Weighted Anderson clusters for the spin-½ Heisenberg asymmetric sawtooth chain

Each cell n ∈ ℤ has spins aₙ and bₙ of length ½ (ħ = 1), and

H = Σₙ [aₙ·bₙ + 0.5 bₙ·aₙ₊₁ + 0.25 aₙ·aₙ₊₁].

Bound the ground-state energy per cell, e, by sharing each coupling among its copies in a finite cluster, equally and then optimally.

Gaps come from the printed, rounded bounds.

If the translates of K add up to H, then e is at least K's lowest level. All bounds are verified and rounded outwards. On the consecutive sites a₁, b₁, a₂, equal shares give

K = a₁·b₁ + (1/2) b₁·a₂ + (1/4) a₁·a₂.

For total spin ½, with a₁ + b₁ of length 0 or 1, the matrix is [[−3/4, √3/16], [√3/16, −1/8]]. The sectors of K begin at −(7 + 2√7)/16 ≈ −0.7682 for total spin ½ (2 multiplets) and 0.4375 for 3/2 (1). So e ≥ −0.769.

On the consecutive sites a₁, b₁, a₂, b₂, a₃ (written a₁…a₃), equal shares give

K = (1/2) (a₁·b₁ + a₂·b₂) + (1/4) (b₁·a₂ + b₂·a₃) + (1/8) (a₁·a₂ + a₂·a₃).

The sectors of K begin at −0.76313 for total spin ½ (5 multiplets), −0.289 for 3/2 (4) and 0.4375 for 5/2 (1). So e ≥ −0.7632.

The lowest multiplet has ⟨a₁·b₁⟩ = −0.744 and ⟨a₂·b₂⟩ = −0.716; ⟨b₁·a₂⟩ = −0.07 and ⟨b₂·a₃⟩ = −0.16; ⟨a₁·a₂⟩ = 0.06 and ⟨a₂·a₃⟩ = 0.13. To first order, moving part of a positive coupling to a copy with a higher mean raises the level, though the joint optimum need not follow this for every copy. Optimizing and rounding gives

K = 0.2 a₁·b₁ + 0.8 a₂·b₂ + 0.4 b₁·a₂ + 0.1 b₂·a₃ + 0.3 a₁·a₂ − 0.05 a₂·a₃.

The sectors of K begin at −0.75864 for total spin ½, −0.624 for 3/2 and 0.4375 for 5/2. So e ≥ −0.7587. This cluster's −0.7586 in the table below uses the shares before rounding.

Matrix-product states of bond dimension χ give e ≤ −0.7522 (χ = 2), −0.757401 (χ = 4) and −0.757403 (χ = 8 to 48). For 13 of the 23 clusters tried, picked by their results, the table has the lower bound with equal shares, that level's total spin, and the bound with optimized shares. A gap is the distance to −0.757403 as a fraction of |e| ≈ 0.757403.

cluster | spins | states | equal shares | total spin | gap | optimized | gap | time
a₁b₁a₂ | 3 | 8 | −0.769 | ½ | 1.5% | −0.769 | 1.5% | 0.01 s
a₁…b₂ | 4 | 16 | −0.769 | 0 | 1.5% | −0.769 | 1.5% | 0.01 s
a₁…a₃ | 5 | 32 | −0.7632 | ½ | 0.77% | −0.7586 | 0.16% | 0.03 s
a₁…b₃ | 6 | 64 | −0.7627 | 0 | 0.70% | −0.7586 | 0.16% | 0.03 s
a₁…a₄ | 7 | 128 | −0.7613 | ½ | 0.51% | −0.75755 | 0.019% | 0.05 s
a₁…b₄ | 8 | 256 | −0.7608 | 0 | 0.45% | −0.75755 | 0.019% | 0.1 s
a₁…a₅ | 9 | 512 | −0.7603 | ½ | 0.38% | −0.757431 | 0.0037% | 0.2 s
a₁…b₅ | 10 | 1024 | −0.7599 | 0 | 0.33% | −0.757431 | 0.0037% | 0.4 s
a₁…a₆ | 11 | 2048 | −0.75971 | ½ | 0.30% | −0.757412 | 0.0012% | 0.7 s
a₁…b₆ | 12 | 4096 | −0.7594 | 0 | 0.26% | −0.757412 | 0.0012% | 3 s
a₁…a₇ | 13 | 8192 | −0.7594 | ½ | 0.26% | −0.757408 | < 0.001% | 5 s
a₁…b₇ | 14 | 16384 | −0.7591 | 0 | 0.22% | −0.757414 | 0.0015% | 16 s
b₁…a₈ | 14 | 16384 | −0.7620 | 0 | 0.61% | −0.757408 | < 0.001% | 9 s

So −0.757408 ≤ e ≤ −0.757403. The lower bound comes from the row a₁…a₇, by a separate certificate that is not printed. Optimized, a₁…a₃ already beats the −0.7591 of 14 spins with equal shares. On a₁…a₆ optimizing gains 0.002298. With the rest kept equal, reweighting aₙ·bₙ alone recovers 80% of the unrounded gain; bₙ·aₙ₊₁ alone, 54%; aₙ·aₙ₊₁ alone, 52% (separate gains need not add up).

On a₁…a₇, the rounded shares below, listed from left to right, prove e ≥ −0.75775. This cluster's −0.757408 in the table above uses the shares before rounding. At the optimum, some state of the lowest level gives all copies of a term one mean. The means are uncertified.

term | copies' means at equal shares | new shares | common mean at the optimum | trial state
aₙ·bₙ | −0.75, −0.74, −0.74, −0.74, −0.74, −0.72 | 0.002, 0.139, 0.297, 0.341, 0.197, 0.024 | −0.740 | −0.740
bₙ·aₙ₊₁ | −0.06, −0.06, −0.06, −0.06, −0.07, −0.16 | 0.034, 0.097, 0.146, 0.132, 0.068, 0.023 | −0.062 | −0.062
aₙ·aₙ₊₁ | 0.06, 0.06, 0.06, 0.06, 0.06, 0.13 | 0.016, 0.042, 0.063, 0.063, 0.044, 0.022 | 0.057 | 0.056

Periodic rings have the uncertified energies per cell −0.757406 for 6 cells (inside [−0.757408, −0.757403]), −0.757404 for 7 (inside) and −0.757403 for 8 (at the edge).

With coupling J on aₙ·aₙ₊₁, the cluster a₁…a₃ has these rounded best shares. The upper bounds use χ ≤ 16.

J | equal-share bound | shares of aₙ·bₙ | bₙ·aₙ₊₁ | aₙ·aₙ₊₁ | e ≥ | e ≤
0.125 | −0.777 | 0.2, 0.8 | 0.4, 0.1 | 0.2, −0.075 | −0.7689 | −0.7658
0.375 | −0.7537 | 0.15, 0.85 | 0.35, 0.15 | 0.3, 0.075 | −0.75222 | −0.75193
0.5 | −0.75 | 0.5, 0.5 | 0.25, 0.25 | 0.25, 0.25 | −0.75 | −0.749999
0.75 | −0.7686 | 0.06, 0.94 | 0.23, 0.27 | 0.36, 0.39 | −0.75922 | −0.75870